Spin conditions in density-matrix bounds: the silylperoxy radical (H₃SiOO) with Si–O2 at 3 Å, (7e, 6o)

The model geometry is Cs, with these bond lengths in Å: O1–O2 1.32; Si–O2 1.74; Si–H1 1.48; Si–H2, Si–H3 1.48. Angles: O1–O2–Si 108°, H1–Si–O2 104°, H2–Si–O2 108°. Dihedrals: H2–Si–O2–O1 −61°, H1–Si–O2–O1 180°. From there Si–O2 is set to 3 Å, the pieces moving rigidly. H is the Coulomb Hamiltonian of 7 electrons in the 6 natural orbitals of a ²A″ CASSCF/def2-SVP solution, with 13 inner orbitals (11 a′, 2 a″) kept full. This finite model is defined by its integrals in double precision, and its lower bounds say nothing about the continuum.

Orbitals (Cs labels; main atomic weights):
1 (a″): π(O1–O2); O2 2p 86%, O1 2p 14%
2 (a′): σ(Si–H1); H1 1s 54%, Si 3p 32%
3 (a′): σ(Si–O2); O2 2p 54%, Si 3p 33%
4 (a″): π*(O1–O2); O1 2p 86%, O2 2p 14%
5 (a′): σ*(Si–O2); Si 3p 47%, O2 2p 35%
6 (a′): σ*(Si–H1); H1 1s 42%, Si 3p 35%

The determinant Φ with occupations |222100⟩ and unpaired spins up lies at −439.8829 hartree. E is H's lowest doublet eigenvalue, in millihartree (mEh) from there, and −E will be called the correlation energy. How much does each way of imposing the spin tighten the lower bound, and can the bounds order the doublet and the quartet of this H?

Energy bounds are rounded outwards (lower ones down, upper ones up). The gaps and percentages that follow come from the printed numbers.

⟨H⟩ is linear in the one- and two-electron density matrices (the moments), so its minimum under conditions that every state obeys is a lower bound, here certified in interval arithmetic. The minimizing moments are called the optimum. With annihilators a, occupations n = a†a and their total N, ⟨B†B⟩ ≥ 0 for any linear combination B of monomials aa (D), a†a† (Q) or a†a (G). For aaa (T1) or a†aa (T2), the three-electron terms cancel in ⟨B†B + BB†⟩ ≥ 0. T2′ is ⟨B†B + CC†⟩ ≥ 0, where C is of type a†aa and B adds single annihilators to it.

Full CI (102 ²A″ functions) gives a state Ψ with the leading weights |222100⟩ 0.740, |220120⟩ 0.211, |221110⟩ 0.037, |202102⟩ 0.0065, |200122⟩ 0.0019, |121210⟩ 0.0018 and occupations 1.998, 1.980, 1.534, 1.002, 0.467, 0.019. Ψ proves E ≤ −116.821 and is numerically exact, so a lower bound's gap to that is its own slack. The lowest quartet (⁴A″, led by |221110⟩ 0.990, |201112⟩ 0.0088) is at most −92.023 and the lowest sextet (⁶A″, led by |211111⟩ 1.00) is at most 456.5.

With only ⟨X(N − 7)⟩ = 0, for X = 1 or a†a, every spin is admitted. ⟨X(S_z − 1/2)⟩ = 0 admits every S ≥ 1/2. ⟨S²⟩ = 3/4 can also be put on spin-averaged moments. One can also fix ⟨S²⟩ together with any S_z of the doublet. In the top component, S_z = 1/2, which is Ψ's and has 4 ↑ and 3 ↓ electrons, ⟨S₋S₊⟩ = 3/4 − 1/2×3/2 = 0, so ⟨XS₊⟩ = 0 as well.

Lower bounds on E, with gaps over the correlation energy:
imposed | moments | DQG | DQG+T1 | DQG+T1+T2′ | seconds | ⟨S²⟩ at DQG
no spin | 204 | −123.38 (5.6%) | −117.999 (1.0%) | −116.902 (0.069%) | 0.04/0.08/0.4 | 0.99
S², averaged | 204 | −123.20 (5.5%) | −117.870 (0.90%) | −116.902 (0.069%) | 0.04/0.07/0.4 | 0.75
S_z = 1/2 alone | 500 | −118.125 (1.1%) | −117.071 (0.21%) | −116.826 (0.0043%) | 0.1/0.3/2.0 | 0.76
S², S_z = 1/2, S₊ | 500 | −118.036 (1.0%) | −117.064 (0.21%) | −116.826 (0.0043%) | 0.2/0.3/2.0 | 0.75

The top component closes 81% of the averaged DQG gap.

With S_z = 1/2 alone, the DQG optimum breaks ⟨XS₊⟩ = 0 for X = a†₄↓a₄↑.
term of XS₊ | Ψ | that optimum
a†₁↑a†₄↓a₄↑a₁↓ | 0.000 | −0.002
a†₂↑a†₄↓a₄↑a₂↓ | 0.000 | 0.000
a†₃↑a†₄↓a₄↑a₃↓ | −0.012 | −0.008
n₄↓ − n₄↑n₄↓ | 0.025 | 0.029
a†₄↓a†₅↑a₅↓a₄↑ | −0.013 | −0.009
a†₄↓a†₆↑a₆↓a₄↑ | 0.000 | −0.001
sum | 0.000 | 0.009

Even in the top component, the DQG optimum violates T1, for example on orbitals 2 [σ(Si–H1)], 5 [σ*(Si–O2)] and 6 [σ*(Si–H1)]. For B = a₆↑a₅↑a₂↓ (braces are anticommutators), {B†, B} = n₂↓n₅↑n₆↑ + (1−n₂↓)(1−n₅↑)(1−n₆↑) = 1 − n₂↓ − n₅↑ − n₆↑ + n₂↓n₅↑ + n₂↓n₆↑ + n₅↑n₆↑ has the mean 0.0001 in Ψ, but −0.0016 in that optimum. Alone, this inequality gives E ≥ −118.028, closing 0.7% of the gap.

There too, the DQG optimum violates T2, for example on orbitals 1 [π(O1–O2)], 3 [σ(Si–O2)], 4 [π*(O1–O2)] and 5 [σ*(Si–O2)]. Take B₁ = a†₃↓a₄↑a₁↓ and B₂ = a†₅↓a₄↓a₄↑.
rounded mean of | Ψ | DQG
{B₁†, B₁} = n₁↓(1−n₃↓)n₄↑ + (1−n₁↓)n₃↓(1−n₄↑) = n₃↓ − n₁↓n₃↓ + n₁↓n₄↑ − n₃↓n₄↑ | 0.2198 | 0.2157
{B₂†, B₂} = n₄↑n₄↓(1−n₅↓) + (1−n₄↑)(1−n₄↓)n₅↓ | 0.0013 | −0.0005
{B₁†, B₂} = −[n₄↑ + (1−n₄↑)]a†₁↓a†₅↓a₄↓a₃↓ = −a†₁↓a†₅↓a₄↓a₃↓ | 0.0161 | 0.0198
The last column's −0.0005 for B₂ is already impossible, and the cross term makes it worse. For B = B₁ − 7B₂, ⟨B†B + BB†⟩ = 0.2157 − 49×0.0005 − 14×0.0198 = −0.0860, against 0.0581 in Ψ. Alone, this 2×2 block gives E ≥ −117.993, closing 3.5% of the gap.

With averaged moments, the DQG optimum violates T1, for example on orbitals 3 [σ(Si–O2)] and 4 [π*(O1–O2)]. For B = a₄↓a₄↑a₃↑, {B†, B} = n₃↑n₄↑n₄↓ + (1−n₃↑)(1−n₄↑)(1−n₄↓) = 1 − n₃↑ − n₄↑ − n₄↓ + n₃↑n₄↑ + n₃↑n₄↓ + n₄↑n₄↓ has the mean 0.001 in the averaged Ψ, but −0.023 in that optimum.

The quartet is bounded with averaged moments and ⟨S²⟩ = 15/4. With the top component's bounds and the two trial energies, that encloses its height above the doublet.
conditions | quartet ≥ | at least | at most
DQG | −93.275 | −93.275 − (−116.821) = 23.546 | −92.023 − (−118.036) = 26.013
DQG+T1 | −92.087 | −92.087 − (−116.821) = 24.734 | −92.023 − (−117.064) = 25.041
DQG+T1+T2′ | −92.028 | −92.028 − (−116.821) = 24.793 | −92.023 − (−116.826) = 24.803
DQG proves that the doublet is the lower of the two in these orbitals, and the last rung pins the splitting to a width of 0.010, or 0.040% of the trial energies' difference.